43 particles with the Coulomb repulsion 1/r in a periodic 2D cell

43 identical classical particles lie in a periodic cell of area 43, which is a square. They and their images interact by v(r) = 1/r, in a uniform neutralizing background. Enclose e₀, the least value of the energy per particle e.

Bounds, including those on the frustration, are rounded outwards (lower ones down, upper ones up) after allowing for numerical error, which can move even a round value. Gaps come from the printed bounds.

The edges are 6.557, 6.557, and the wave exp(2πik·x) with indices (n₁ n₂) has k² = q/43, where q = n₁² + n₂². Take Ewald's split v = s + w with s = erfc(√π r)/r, and let a hat denote the Fourier transform. Then e = b + ½ Σ s(r) + ½ Σ m ŵ(k). The first sum is over a particle's partners and images, averaged over particles, and the second over k ≠ 0, with m = |Σ exp(2πik·x)|²/1849. The constant is b = [−ŝ(0) − w(0)]/2 = −2. Both sums are nonnegative, so e₀ ≥ −2.0001.

A Bravais lattice fits if its reciprocal basis has integer indices with determinant ±43. The best found are:
basis | q | first three r (partners) | ½ Σ s | ½ Σ m ŵ | e, at most
(4 5) (7 −2) | 41, 53 | 0.976 (2), 1.11 (2), 1.161 (2) | 0.02269 | 0.02269 | −1.95462
(1 6) (7 −1) | 37, 50 | 0.928 (2), 1.078 (2), 1.406 (2) | 0.02852 | 0.02852 | −1.9429
(5 −3) (6 5) | 34, 61 | 0.889 (2), 1.191 (2), 1.229 (2) | 0.03311 | 0.03311 | −1.9337
(5 2) (4 −7) | 29, 65 | 0.821 (2), 1.229 (2), 1.381 (2) | 0.0503 | 0.0503 | −1.8994
The best of 304 numerical descents is lower by 0.00244. A particle's nearest partners average 0.33 at 0.94, 0.28 at 1.01–1.03, 4.84 at 1.04–1.11, 0.093 at 1.12, 0.093 at 1.16 and 0.093 at 1.20–1.21, and its verified energy gives e₀ ≤ −1.95706.

Following Delsarte and Yudin, move a function g(x) = Σ g_k cos(2πk·x)/43 from the first sum to the second. Both stay nonnegative if g lies below s summed over images and g_k ≥ −ŵ(k), and the bound rises by [g₀ − g(0)]/2. Linear programs find g, and Taylor bounds on boxes prove the inequality. Gaps are relative to the 0.0429 between b and the upper bound. Unused waves have g_k = 0, so their ½ Σ m ŵ is dropped, which is listed for the best trial on the same scale. The relaxed (dual) optimum can give an unused wave an impossible m ≤ −0.002, and the first with k² < 5.5 is named.
q up to | waves | lower bound | gap | dropped | violated | seconds
13 | 44 | −1.9960 | 91% | 50% | m(4 0) = −0.20 | 0.1
26 | 88 | −1.9850 | 65% | 48% | m(5 2) = −0.34 | 0.2
45 | 144 | −1.9808 | 55% | 31% | m(7 4) = −0.12 | 0.2
90 | 292 | −1.96076 | 8.6% | under 0.1% | m(9 4) = −0.32 | 0.4
144 | 440 | −1.96015 | 7.2% | under 0.1% | m(12 2) = −0.042 | 1.0
212 | 672 | −1.96013 | 7.2% | under 0.1% | m(14 5) = −0.0071 | 1.0
So −1.96013 ≤ e₀ ≤ −1.95706.

Some waves of the best certificate, with m averaged over those related by symmetry (uncertified; 0 means zero within the solvers' tolerance):
indices | number | q | k | ŵ | ŵ + g_k | m, relaxed | m, trial
(1 0) | 4 | 1 | 0.152 | 4.61 | 4.63 | 0 | 2×10⁻⁶
(1 1) | 4 | 2 | 0.216 | 2.73 | 2.75 | 0 | 4×10⁻⁶
(2 0) | 4 | 4 | 0.305 | 1.46 | 1.47 | 0 | 2×10⁻⁵
(4 0) | 4 | 16 | 0.610 | 0.207 | 0.185 | 0 | 0.00065
(4 4) | 4 | 32 | 0.863 | 0.0355 | 0.0150 | 0 | 8×10⁻⁷
(5 3) | 8 | 34 | 0.889 | 0.0290 | 0.0100 | 0 | 0.00083
(6 0) | 4 | 36 | 0.915 | 0.0238 | 0.00669 | 0 | 0.0083
(6 1) | 8 | 37 | 0.928 | 0.0216 | 0.00522 | 0 | 0.0037
(6 2) | 8 | 40 | 0.964 | 0.0162 | 0.0021 | 0 | 0.015
(5 4) | 8 | 41 | 0.976 | 0.0147 | 0.0017 | 0 | 0.0012
(6 3) | 8 | 45 | 1.023 | 0.0101 | 0 | 0.14 | 0.14
(7 0) | 4 | 49 | 1.067 | 0.00698 | 0 | 0.042 | 0.46
(5 5) | 4 | 50 | 1.078 | 0.00637 | 0 | 0.19 | 0.0019
(7 1) | 8 | 50 | 1.078 | 0.00637 | 0 | 0.23 | 0.026
(6 4) | 8 | 52 | 1.100 | 0.00531 | 0 | 0.18 | 0.25
(7 2) | 8 | 53 | 1.110 | 0.00485 | 0 | 0.098 | 0.018
(7 3) | 8 | 58 | 1.161 | 0.00310 | 0.00049 | 0 | 0.016
(6 5) | 8 | 61 | 1.191 | 0.00238 | 0.0011 | 0 | 0.013
(8 0) | 4 | 64 | 1.220 | 0.00183 | 0.0015 | 0 | 0.013
(7 4) | 8 | 65 | 1.229 | 0.00167 | 0.0014 | 0 | 0.0044
(8 1) | 8 | 65 | 1.229 | 0.00167 | 0.0016 | 0 | 2×10⁻⁵
Over all waves, and from unrounded values, the trial's ½ Σ (ŵ + g_k) m is 54% of the gap, with 8% from (4 0), and its pairs' s − g is the rest.

The infinite triangular crystal has e = −1.960516. This cell provably frustrates it, by between 0.00038 and 0.0035 per particle.